Certified bond orders and charges of a seven-site cluster with 12 bonds in the Hubbard model

The seven sites have one orbital each, and the 12 bonds are 1–2–…–7, 1–5, 1–7, 2–6, 3–6, 4–7 and 5–7. The Hamiltonian is H = −Σ tᵢⱼhᵢⱼ + U Σ nᵢ↑nᵢ↓, where hᵢⱼ = Σσ (c†ᵢσ cⱼσ + h.c.) hops along a bond. The hopping tᵢⱼ is 2 on 1–2 and 3–4, and 1 on the other bonds, with U = 3.

Consider the lowest state of this finite lattice model with six electrons and total spin S = Sᶻ = 0, or the equal mixture if there are several. We bound its expectation values of 12 local operators X, such as h₁₂, n₂, n₆↑n₆↓ and S₅·S₇. A bond's order is ⟨hᵢⱼ⟩/2.

Bounds are rounded outwards (lower ones down, upper ones up, after a tiny safety margin that can shift even round values). Ratios and percentages come from the printed numbers.

The one-electron levels are −4, −1.562, −1, 0, 1, 2.562 and 3, so six free electrons close a shell below a gap of 1.000. Site by site, the frontier orbitals are (0, 0.50, 0.50, 0, −0.50, 0, −0.50) at −1 and (0.41, 0, 0, 0.41, 0, −0.82, 0) at 0. A Lanczos vector of spin 0 over 1225 determinants shows that the lowest singlet has ⟨H⟩ ≤ −9.6079, against −8.9474 for the best determinant found, a correlation energy of 0.6605. So that singlet's ⟨X⟩ lies between the least and greatest values over all moments that obey its ceiling on ⟨H⟩, make ⟨A†B⟩ a positive semidefinite matrix, and have ⟨A†Z⟩ = 0 for Z = Σnᵢ − 6 and the total Sᶻ and S⁺. They are also invariant under spin rotations and the four permutations of the sites that preserve H. A and B run over 1, cᵢσ, nᵢ, nᵢ↑nᵢ↓, cᵢ↑cᵢ↓ and the spins Sᵢ and the families below, together with adjoints, spin-rotated images and i ↔ j.

level | added | moments | ⟨H⟩ ≥ | room under the ceiling | room/correlation energy | seconds for all X
1 | nᵢ↓cᵢ↑ on the 7 sites | 102 | −10.3807 | 0.7728 | 117% | 0.9
2 | Sᶻᵢcⱼ↑ + S⁻ᵢcⱼ↓ on the 12 bonds; Sᶻᵢcₖ↑ + S⁻ᵢcₖ↓ on the 9 pairs i, k two bonds apart | 409 | −9.6881 | 0.0802 | 12% | 5.8
3 | nᵢcⱼ↑ on the 12 bonds; c†ᵢσ cⱼσ′ and cᵢσ cⱼσ′ on the 12 bonds; c†ⱼ↓cᵢ↑cᵢ↓ on the 12 bonds | 1039 | −9.6532 | 0.0453 | 6.9% | 37
4 | stationarity conditions, ⟨[H, A†B]⟩ = 0, true of any eigenstate, for A and B of the form cᵢ↑ or nᵢ↓cᵢ↑ | 1039 | −9.6506 | 0.0427 | 6.5% | 43

Each end of each interval on ⟨X⟩ has its own verified certificate.

X | free electrons | level 1 | level 2 | level 3 | level 4 | symmetry-averaged trial state
h₁₂ | 1.542 | [0.71, 1.88] | [1.12, 1.70] | [1.220, 1.639] | [1.287, 1.576] | 1.469
h₁₅ | 0.571 | [−0.02, 0.95] | [0.20, 0.75] | [0.262, 0.664] | [0.333, 0.612] | 0.429
h₂₃ | 0.814 | [−0.35, 1.47] | [0.39, 0.99] | [0.492, 0.914] | [0.579, 0.791] | 0.728
h₂₆ | 0.571 | [−0.34, 1.33] | [0.19, 1.14] | [0.326, 1.041] | [0.454, 0.961] | 0.702
h₅₆ | 0.571 | [−0.37, 1.31] | [0.04, 1.05] | [0.189, 0.938] | [0.294, 0.826] | 0.598
h₁₂ − h₁₅ | 0.971 | [−0.11, 1.78] | [0.41, 1.46] | [0.582, 1.355] | [0.684, 1.239] | 1.040
n₂ | 1.164 | [0.64, 1.28] | [0.90, 1.15] | [0.951, 1.121] | [0.997, 1.065] | 1.053
n₆ | 0.286 | [0.14, 1.27] | [0.29, 0.77] | [0.325, 0.646] | [0.394, 0.608] | 0.413
n₂↑n₂↓ | 0.339 | [0.00, 0.37] | [0.130, 0.276] | [0.155, 0.263] | [0.180, 0.230] | 0.223
n₆↑n₆↓ | 0.020 | [−0.01, 0.34] | [0.003, 0.082] | [0.0073, 0.0620] | [0.0207, 0.0467] | 0.0258
S₁·S₅ | −0.031 | [−0.66, 0.39] | [−0.083, 0.009] | [−0.061, 0.001] | [−0.055, −0.006] | −0.016
S₅·S₇ | −0.232 | [−0.70, 0.70] | [−0.48, −0.22] | [−0.445, −0.273] | [−0.395, −0.296] | −0.377

Level 2 proves that ⟨h₁₂⟩ > ⟨h₁₅⟩. Level 3 proves that the interaction lowers ⟨S₅·S₇⟩. Subtracting level 4's intervals of h₁₂ and h₁₅ would give [0.675, 1.243], 1.02 times as wide as bounding the difference itself. Stationarity narrows the intervals by 21% for S₁·S₅ up to 60% for n₂.

A worse trial state raises the ceiling. At level 3 the interval for h₁₅ then grows like this:

ceiling raised by | room | interval | width/√room
0 | 0.0453 | [0.262, 0.664] | 1.9
0.05 | 0.0953 | [0.185, 0.744] | 1.8
0.1 | 0.1453 | [0.132, 0.796] | 1.7
0.7 | 0.7453 | [−0.165, 0.975] | 1.3

From the first row to the third, the width goes as the room to the power 0.43.